Closed-walk bounds for the Kitaev model on a bond-depleted hyperkagome lattice, K = (2, 1)

Spins 1/2, with their three Pauli matrices Γ, sit on an infinite hyperkagome lattice with 1/3 of its bonds removed. Its 3D cell has six sites (A1 to A4, B1, B2), and A4(0,1,0) is A4 shifted by (0,1,0) cells. Each cell's eight bonds form two symmetry classes:
class 1, K₁ = 2: A1–B2, A2–B1, A3–B2, A4–B1 (making three-site paths)
class 2, K₂ = 1: A1–A2, A1–A4(0,1,0), A2–A3(0,0,1), A3–A4(−1,0,−1) (making chains)
A site uses a different Γ for each of its bonds in H = Σ K ΓᵢΓⱼ. Bound the ground-state energy per site, e, without assuming a flux sector.

Bounds are rounded outwards (lower ones down, upper ones up). Gaps come from the printed bounds.

Kitaev's mapping turns H into free Majorana fermions with conserved bond signs uᵢⱼ = −uⱼᵢ = ±1. For the best signs, e = −⟨|ε|⟩/2, averaged over the eigenvalues ε of Mᵢⱼ = iKuᵢⱼ. Row sums show |ε| ≤ 4. The moments μₙ = ⟨εⁿ⟩ count closed walks, and odd loops cancel against their reverses. Let w₁, w₂ be the mean product of iu around these loops, from −1 (π flux) to 1:
w₁: A1–A2–B1–A4–A3(1,0,1)–A2(1,0,0)–A1(1,0,0)–A4(1,1,0)–B1(1,1,0)–A2(1,1,0)–A3(1,1,1)–A4(0,1,0), two dodecagons a cell
w₂: A1–A2–B1–A4–A3(1,0,1)–A2(1,0,0)–A1(1,0,0)–B2(1,0,0)–A3(1,0,0)–A4(0,0,−1)–B1(0,0,−1)–A2(0,0,−1)–A3–B2, four 14-site loops a cell
With ΣK² = 6 at A1 and 8 at B1,
  μ₂ = 20/3
  μ₄ = 68
  μ₆ = 2312/3
  μ₈ = 27788/3
  μ₁₀ = 347480/3
  μ₁₂ = 1489768 + 128w₁
  μ₁₄ = 19563056 + (23296/3)w₁ + (14336/3)w₂
  μ₁₆ = 260977028 + (858112/3)w₁ + 294912w₂

Cauchy–Schwarz gives e ≥ −√μ₂/2 ≥ −1.2910. An even polynomial that touches t = |ε| from above at 3/2 and 7/2 uses more:
  53361 + 36892t² − 2192t⁴ + 64t⁶ − 84000t = (2t − 3)²(2t − 7)²(121 + 40t + 4t²) ≥ 0.
Averaging gives 84000⟨|ε|⟩ ≤ 598723/3 for any flux. So e ≥ −598723/504000 > −1.1880.

For a trial sector, take u = 1 along each bond as listed, but −1 on A2–B1, repeated in every cell. Then w₁ = 1 and w₂ = 1, and this sector has μ₄ = 68 and μ₆ = 2312/3. Hölder's inequality gives e ≤ −√(μ₂³/μ₄)/2 ≤ −1.0437, and polynomials under |ε| of degree 8, 12, 16, 20 and 32 give −1.1030, −1.1229, −1.1373, −1.1424 and −1.1486. An uncertified band sum is −1.1524.

Any even polynomial above |ε| on [0, 4] bounds e from below once every loop is given its worst flux. A linear program picks one of each degree, and Sturm's theorem checks it. The last two columns describe the uncertified optimum, and like the gap they use the loop relations.
degree | loop types | e ≥ | with loop relations | relative gap to −1.1486 | touches at t | w₁, w₂
2 | 0 | −1.2910 | −1.2910 | 12% | 2.6 | –
4 | 0 | −1.2268 | −1.2268 | 6.8% | 2.0, 4.0 | –
6 | 0 | −1.1869 | −1.1869 | 3.3% | 1.4, 3.4 | –
8 | 0 | −1.1740 | −1.1740 | 2.2% | 1.1, 3.2, 4.0 | –
10 | 0 | −1.1636 | −1.1636 | 1.3% | 0.9, 2.7, 3.6 | –
12 | 1 | −1.1607 | −1.1607 | 1.1% | 0.8, 2.6, 3.5, 4.0 | −1
14 | 2 | −1.1588 | −1.1587 | 0.88% | 0.7, 2.4, 3.3, 3.8 | 1, 1
16 | 2 | −1.1579 | −1.1576 | 0.78% | 0.7, 2.2, 3.0, 3.6, 4.0 | 1, 1
18 | 3 | −1.1568 | −1.1564 | 0.68% | 0.6, 1.8, 2.7, 3.5, 3.8 | 1, 1
20 | 9 | −1.1563 | −1.1557 | 0.62% | 0.6, 1.5, 2.6, 3.4, 3.7, 4.0 | 1, 1
Loops of types 1 and 2 merge into one of type 2, whose sign is their product. That relation requires −w₁ + 2w₂ ≤ 1. Without the relations, the optimum at degree 16 has w₁ = −1 and w₂ = 1, which makes the left side 3.

The best lower bound is the table's entry for degree 20 with loop relations, from a separate polynomial that isn't printed. So −1.1557 ≤ e ≤ −1.1486. The 0.0071 between the bounds is too wide for this energy argument to fix the sign of w₁ or w₂.